The transverse-field Ising model on an 8-site fragment of the face-centred cubic lattice, at Γ = 0.5

With Pauli matrices on 8 sites, H = C − Γ Σ Xᵢ and C = Σ J ZᵢZⱼ over 15 bonds:
J = −1 on 1–2, 1–3, 1–4, 2–3, 2–5, 3–4, 3–5, 4–5, 4–6, 4–7, 5–6, 5–8, 6–7, 6–8, 7–8
Bound the lowest energy E₀.

Bounds are rounded outwards (lower ones down, upper ones up), and the values g(b) are rounded down before they are summed. Errors come from the printed bounds.

C is least, −15, in 2 configurations, such as all up. So −15 − 8×0.5 = −19 ≤ E₀ ≤ −15. Give each site half of its bonds' energy, of size at most ½Σ|J|. Xᵢ anticommutes with that, so E₀ ≥ −4×√(0.5² + 1.5²) − 2×√(0.5² + 2²) − 2×√(0.5² + 2.5²) ≥ −15.547.

No off-diagonal element is positive, so E₀ ≥ min Hψ/ψ over configurations, for any ψ > 0 (Barta). Take ψ = r^(C/2) with r = 0.56. If flipping site i raises C by 2bᵢ, then Hψ/ψ = Σ g(bᵢ) with g(b) = −b/2 − 0.5×0.56ᵇ, which is at least −2.528 at b = 5, −2.05 at 4, −1.588 at 3, −1.157 at 2, −0.78 at 1, −0.5 at 0, −0.393 at −1, −0.595 at −2, −1.348 at −3, −3.085 at −4, −6.579 at −5. The worst configuration at each value of C:
C | configurations | down spins of the worst | Hψ/ψ
−15 | 2 | {} | 2g(5) + 2g(4) + 4g(3) ≥ −15.508
−9 | 8 | {1} | g(5) + g(4) + 3g(3) + g(2) + g(1) + g(−3) ≥ −12.627
−7 | 12 | {3} | g(4) + 4g(3) + 2g(1) + g(−4) ≥ −13.047
−5 | 16 | {4} | 3g(3) + 2g(2) + 2g(1) + g(−5) ≥ −15.217
−3 | 24 | {1,7} | g(5) + 2g(2) + 3g(1) + 2g(−3) ≥ −9.878
−1 | 48 | {1,6} | g(3) + g(2) + 4g(1) + g(−3) + g(−4) ≥ −10.298
1 | 66 | {2,4} | g(3) + g(2) + 2g(1) + g(0) + g(−1) + g(−3) + g(−5) ≥ −13.125
3 | 48 | {1,3,6} | 3g(1) + 3g(−1) + g(−2) + g(−4) ≥ −7.199
5 | 24 | {2,4,6} | g(1) + g(0) + 3g(−1) + g(−2) + 2g(−3) ≥ −5.75
7 | 8 | {1,5,7} | 2g(0) + 3g(−1) + 2g(−3) + g(−5) ≥ −11.454
So Barta's bound is E₀ ≥ −15.508.

The eigenvector certifies −15.27944 ≤ E₀ ≤ −15.27943. It has mean X ≈ 0.14, and weight ≈ 0.96 on the 2 minima of C. Optimized Barta and Rayleigh bounds, with sizes counted after symmetry, and errors from that upper end relative to the 0.27943 that it gains below −15:
  log ψ ∝ C (1 parameter): −15.494 (77%) and −15.210 (25%)
  a weight per bond (5 parameters): −15.319 (14%) and −15.229 (18%)
  + ZᵢZⱼ at distance 2 (9 parameters): −15.294 (5.2%) and −15.268 (4.1%)
  + all ZᵢZⱼ (10 parameters): −15.2887 (3.3%) and −15.2698 (3.4%)
  + any function of each bᵢ (16 parameters, 0.1 s): −15.28023 (0.29%) and −15.27917 (0.093%)
Minimizing ⟨H⟩ subject only to ⟨O†O⟩ ≥ 0 needs no enumeration. It gives −15.328 (17%; 33 moments) with O spanned by 1 and single Paulis, −15.328 (17%; 73 moments) with bond ZZ too and −15.27990 (0.17%; 429 moments, 0.7 s) with all bond strings.

The two simple lower bounds at other fields, each retuned:
Γ | anticommutation ≥ | r | Barta ≥ | E₀ ≤
0.25 | −15.14 | 0.49 | −15.17 | −15.06
1 | −17.07 | 0.649 | −16.68 | −16.12
3 | −28.44 | 0.836 | −27.40 | −25.87
10 | −81.46 | 0.9495 | −80.94 | −80.41